Casimir inequalities for a spin-(½, 2, ½, ½) Heisenberg strip with four sites, one square and four hexagons per cell

Each cell n ∈ ℤ has spins aₙ, bₙ, cₙ and dₙ of lengths ½, 2, ½ and ½ (ħ = 1), and

H = Σₙ [3 (aₙ·bₙ + aₙ·dₙ + bₙ·cₙ + cₙ·dₙ) + 4 (bₙ·aₙ₊₁ + dₙ·cₙ₊₁)].

Bound the ground-state energy per cell, e, in exact rationals by adding angular momenta.

Bounds and percentage ranges are rounded outwards (lower ends down, upper ends up). The gap and percentages come from the printed bounds.

Averaged over n, let x = ⟨aₙ·bₙ⟩, y = ⟨aₙ·dₙ⟩, z = ⟨bₙ·cₙ⟩, u = ⟨cₙ·dₙ⟩, v = ⟨bₙ·aₙ₊₁⟩ and w = ⟨dₙ·cₙ₊₁⟩, so that e = 3x + 3y + 3z + 3u + 4v + 4w. A block here is two groups of spins, with one coupling inside each and one between them. The pairs in a group of total length A add up to [A(A + 1) − Σs(s + 1)]/2, and groups of lengths A ≥ B have a scalar product in [−B(A + 1), AB]. A block's lowest level is a linear inequality on the means, and a linear program combines these.

Single bonds give x ≥ −3/2, y ≥ −3/4, z ≥ −3/2, u ≥ −3/4, v ≥ −3/2 and w ≥ −3/4, so e ≥ −9/2 − 9/4 − 9/2 − 9/4 − 6 − 3 = −45/2 = −22.5.

Blocks of three spins:
- a₁·(b₁ + d₁) ≥ −½×(5/2 + 1), so x + y ≥ −7/4 (the last optimum had −9/4).
- a₂·(b₁ + b₂) ≥ −½×(4 + 1), so x + v ≥ −5/2 (was −3).
- a₂·(b₁ + d₂) ≥ −½×(5/2 + 1), so y + v ≥ −7/4 (was −9/4).
- c₁·(b₁ + d₁) ≥ −½×(5/2 + 1), so z + u ≥ −7/4 (was −9/4).
- c₂·(d₁ + b₂) ≥ −½×(5/2 + 1), so z + w ≥ −7/4 (was −9/4).
- d₁·(c₁ + c₂) ≥ −½×(1 + 1), so u + w ≥ −1 (was −3/2).
Then e = (x + y) + 2(x + v) + 2(y + v) + (z + u) + 2(z + w) + 2(u + w) ≥ −7/4 − 5 − 7/2 − 7/4 − 7/2 − 2 = −35/2 = −17.5. An optimal point is x = −5/4, y = −1/2, z = −5/4, u = −1/2, v = −5/4, w = −1/2.

Blocks of four spins:
- a₂·(b₁ + b₂ + d₂) ≥ −½×(9/2 + 1), so x + y + v ≥ −11/4 (was −3).
- c₂·(d₁ + b₂ + d₂) ≥ −½×(3 + 1), so z + u + w ≥ −2 (was −9/4).
Then e = 2(x + y + v) + (x + v) + (y + v) + 2(z + u + w) + (z + w) + (u + w) ≥ −11/2 − 5/2 − 7/4 − 4 − 7/4 − 1 = −33/2 = −16.5. An optimal point is x = −1, y = −1/4, z = −1, u = −1/4, v = −3/2, w = −3/4. Such blocks of five or six gain nothing in x, y, z, u, v and w alone.

All two-group blocks of up to six among seven consecutive spins (ordered a₁, b₁, c₁, d₁, a₂, …), with 24 unknowns, stay at −33/2.

From above, take products of blocks in which two groups at full length are coupled to their least total spin. The projection theorem gives the moments, and a bond between blocks has their product. Periods of 1 and 2 cells were searched.
- Single spins, repeated every cell: point a₁, c₁ up and b₁, d₁ down. Then x = −1, y = −1/4, z = −1, u = −1/4, v = −1 and w = −1/4, so e ≤ −25/2 = −12.5.
- Pairs, repeated every cell: couple b₁ with c₁ to total spin 3/2, pointing down, so that ⟨b₁·c₁⟩ = −3/2, ⟨bᶻ₁⟩ = −9/5 and ⟨cᶻ₁⟩ = 3/10; point a₁ up and d₁ down. Then x = −9/10, y = −1/4, z = −3/2, u = −3/20, v = −9/10 and w = −3/20, so e ≤ −63/5 = −12.6.
- Up to five spins, repeated every cell: couple d₁ + b₂ (spin 5/2) with c₂ + a₃ (spin 1) to total spin 3/2, pointing up, so that, for example, ⟨d₁·c₂⟩ = −7/20, ⟨b₂·c₂⟩ = −7/5, ⟨dᶻ₁⟩ = 21/50, ⟨bᶻ₂⟩ = 42/25 and ⟨cᶻ₂⟩ = −3/10. Then x = −63/125, y = −63/500, z = −7/5, u = −63/500, v = −7/5 and w = −7/20, so e ≤ −3367/250 = −13.468.

Numerically, locally translation-invariant density matrices on 9 spins certify e ≥ −15.627 (1 s for the best cluster tried), and a matrix-product state of bond dimension 32 certifies e ≤ −15.487 (1 s). The gap between the rational bounds −33/2 and −3367/250 is 3.03, about 20% of |e| ≈ 15.487. By the numerical bounds, the rational lower bound's own error is 28 to 34% of that gap.

The matrix-product state has x = −1.1280, y = −0.2698, z = −1.2945, u = −0.3040, v = −1.2709 and w = −0.3537 (uncertified). Its excess over −33/2 is the sum of each inequality's slack times its multiplier:

inequality | slack | multiplier | product
x + y + v ≥ −11/4 | 0.0813 | 2 | 0.1626
x + v ≥ −5/2 | 0.1011 | 1 | 0.1011
y + v ≥ −7/4 | 0.2093 | 1 | 0.2093
z + u + w ≥ −2 | 0.0478 | 2 | 0.0956
z + w ≥ −7/4 | 0.1018 | 1 | 0.1018
u + w ≥ −1 | 0.3423 | 1 | 0.3423

These products, from the rounded means, add up to 1.0127.

With coupling J on the v and w bonds, e = 3x + 3y + 3z + 3u + Jv + Jw. The inequalities above give:

J | optimal x, y, z, u, v, w | e ≥
0 to 3 | −1, −3/4, −3/2, −1/4, −1, −1/4 | −21/2 − (5/4)J
3 to 12 | −1, −1/4, −1, −1/4, −3/2, −3/4 | −15/2 − (9/4)J